Weighted cluster bounds for the infinite-U Hubbard model on the square-octagon lattice at n = 1/2

Spin-½ electrons move on an infinite two-dimensional lattice with sites A, B, C and D in each cell, and the operators c are projected so that no site is doubly occupied. Each cell's bonds, with the far end's cell offset in brackets, are of two types:
  α (in squares): A–B, A–D, B–C, C–D
  β (between squares): A–C(1,0), B–D(0,1)
Each site has three bonds.

  H = −Σ_bonds t T_ij,

with T_ij = Σ_σ (c†_iσ c_jσ + h.c.) and n_i = n_i↑ + n_i↓. Here t = 1. There are n = 1/2 electrons per site, or 2 per cell, and e is the ground-state energy per site. How well do clusters of 2 to 10 sites bound e from below?

Bounds are rounded outwards (lower ones down, upper ones up), and a tiny safety margin can shift even round values. Gaps come from the printed numbers.

Single bonds. First write H as a sum of two-site operators h.
  α, 4 per cell: h = −T_12. With N = 0 to 2 electrons the lowest levels are 0, −1 and 0.
  β, 2 per cell: the same h as α.
The minima add, so e ≥ [4 × (−1) + 2 × (−1)]/4 = −1.5000.

Upper bounds come from trial states. Uncorrelated sites, filled at random, have energy 0. A Fermi sea with one fixed spin direction on each site (a net spin of 0.25 per site) gives e ≤ −0.7362. Separate strips holding 11/12 of the bonds, in matrix-product states of bond dimension 120, give e ≤ −0.7815. A gap is the distance from a lower bound to −0.7815, relative to the energy 0.7815 gained over the uncorrelated sites.

Anderson's clusters. Averaging a ground state over the lattice's symmetries keeps its energy and gives equivalent terms equal means. All sites are equivalent. So if a cluster operator h has the same total coefficient, for each type of term, as one cell of H − μ Σ n_i, then 4e − 2μ = ⟨h⟩, which is at least the lowest level λ of h over all sectors of particle number and Sᶻ. Each bound has its own best μ, and a cluster's means refer to a mixture of the lowest states of h with the right density. The table gives the lower bound on e when each total is shared equally, and when the shares are optimized. Sites are named by position, so B10 is site B of cell (1,0).
row | sites | shape | bonds | largest sector | equal weights | optimized | gap | seconds
(a) | A00 B00 D01 | path | 1α 1β | 6 | −1.1181 | −1.1181 | 43% | <0.1
(b) | A00 B00 C00 D01 | star | 2α 1β | 12 | −1.0001 | −1.0001 | 28% | <0.1
(c) | A00 B00 C00 D00 D01 | 4-ring, one dangling site | 4α 1β | 30 | −0.9810 | −0.9377 | 20% | <0.1
(d) | A00 B00 C00 D00 D01 C10 | 4-ring, two dangling sites | 4α 2β | 90 | −0.9451 | −0.9000 | 15% | 0.2
(e) | A00 B00 C00 D00 A01 C01 D01 | 4-ring, three dangling sites | 6α 1β | 210 | −0.9376 | −0.9021 | 15% | 0.3
(f) | A01 B10 A11 B11 C11 D11 D12 | 4-ring, three dangling sites | 4α 3β | 210 | −0.8840 | −0.8753 | 12% | 0.3
(g) | A00 B00 C00 D00 A01 B01 C01 D01 | two 4-rings | 8α 1β | 560 | −0.9749 | −0.9020 | 15% | 0.5
(h) | A01 B10 A11 B11 C11 D11 D12 C21 | 4-ring, four dangling sites | 4α 4β | 560 | −0.8668 | −0.8661 | 11% | 0.3
(i) | A00 B00 C00 D00 A01 B01 C01 D01 C10 | two 4-rings, one dangling site | 8α 2β | 1680 | −0.9450 | −0.8792 | 13% | 3
(j) | A01 B01 D01 B10 A11 B11 C11 D11 D12 | 4-ring, five dangling sites | 6α 3β | 1680 | −0.8969 | −0.8676 | 11% | 2
(k) | A00 B00 C00 D00 A01 D01 B10 C10 C11 D11 | 4-ring, 8-ring | 7α 4β | 4200 | −0.9434 | −0.8889 | 14% | 10
(l) | A01 B01 D01 B10 A11 B11 C11 D11 D12 C21 | 4-ring, six dangling sites | 6α 4β | 4200 | −0.8879 | −0.8540 | 9.3% | 6
With equal weights (g), (i), (j), (k) and (l) each lose to some smaller cluster. Optimized, (h) with 8 sites beats every equal-weight row. At equal size, optimized (h) beats (g), (j) beats (i) and (l) beats (k) despite having fewer bonds.

Number the sites as listed, from 1. Row (c) has bonds α 12 14 23 34, β 25. Its optimized weights, at μ = 0.16, round to
  h = −3.17(T_12 + T_23)/2 − 0.83(T_14 + T_34)/2 − 2 T_25 − 0.31(n_1 + n_3)/2 − 0.12 n_2 − 0.16 n_4 − 0.05 n_5.
With 0, 1, 2, … electrons the lowest levels are about 0.00, −3.15, −4.069, −4.072, −3.56, −0.64. The proved minimum gives e ≥ [−4.0723 + 0.16 × 2]/4 ≥ −0.9381. A separate certificate, not shown, has less rounded coefficients, and its own minimum over all particle numbers gives −0.9377.

Row (d) has bonds α 12 14 23 34, β 16 25. Its optimized weights, at μ = 0, round to
  h = −1.81 T_12 − 1.97(T_14 + T_23)/2 − 0.22 T_34 − 2(T_16 + T_25)/2 + 0.05(n_1 + n_2)/2 − 0.29(n_3 + n_4)/2 + 0.24(n_5 + n_6)/2.
The levels are about 0.00, −2.59, −3.55, −3.600, −3.47, −2.62, 0.00. The proved minimum gives e ≥ −3.5999/4 ≥ −0.9000.

Row (h) has bonds α 34 36 45 56, β 15 26 38 47. In its certificate, at μ = 0, h is the sum over rows of the coefficient times the average of the operators.
operators | equal share | mean at equal shares (uncertified) | optimized coefficient, rounded
n_i, total 0:
  n_1, n_2, n_7, n_8 | 1/2 | 0.51 | 0.2
  n_3, n_4, n_5, n_6 | 1/2 | 0.49 | −0.2
The terms that leave no choice add −4(T_34 + T_36 + T_45 + T_56)/4 − 2(T_15 + T_26 + T_38 + T_47)/4.
The levels are about 0.00, −2.16, −3.29, −3.38, −3.464, −3.37, −3.08, −2.07, 0.00. The proved minimum gives e ≥ −3.4641/4 ≥ −0.8661.

The gap 0.0846 of (h) splits among the terms of H by the difference of their uncertified means:
term | coefficient per site | mean in the bound | in the best trial state | part of the gap
T_ij on α bonds | −1 | 0.5684 | 0.6338 | −0.065
T_ij on β bonds | −0.5 | 0.5953 | 0.2954 | 0.150

Result: −0.8540 ≤ e ≤ −0.7815, a gap of 9.3%. The lower bound comes from row (l), by a separate certificate that is not shown. The best mean-field energy found, −0.7362, is too high by 0.0453 to 0.1178.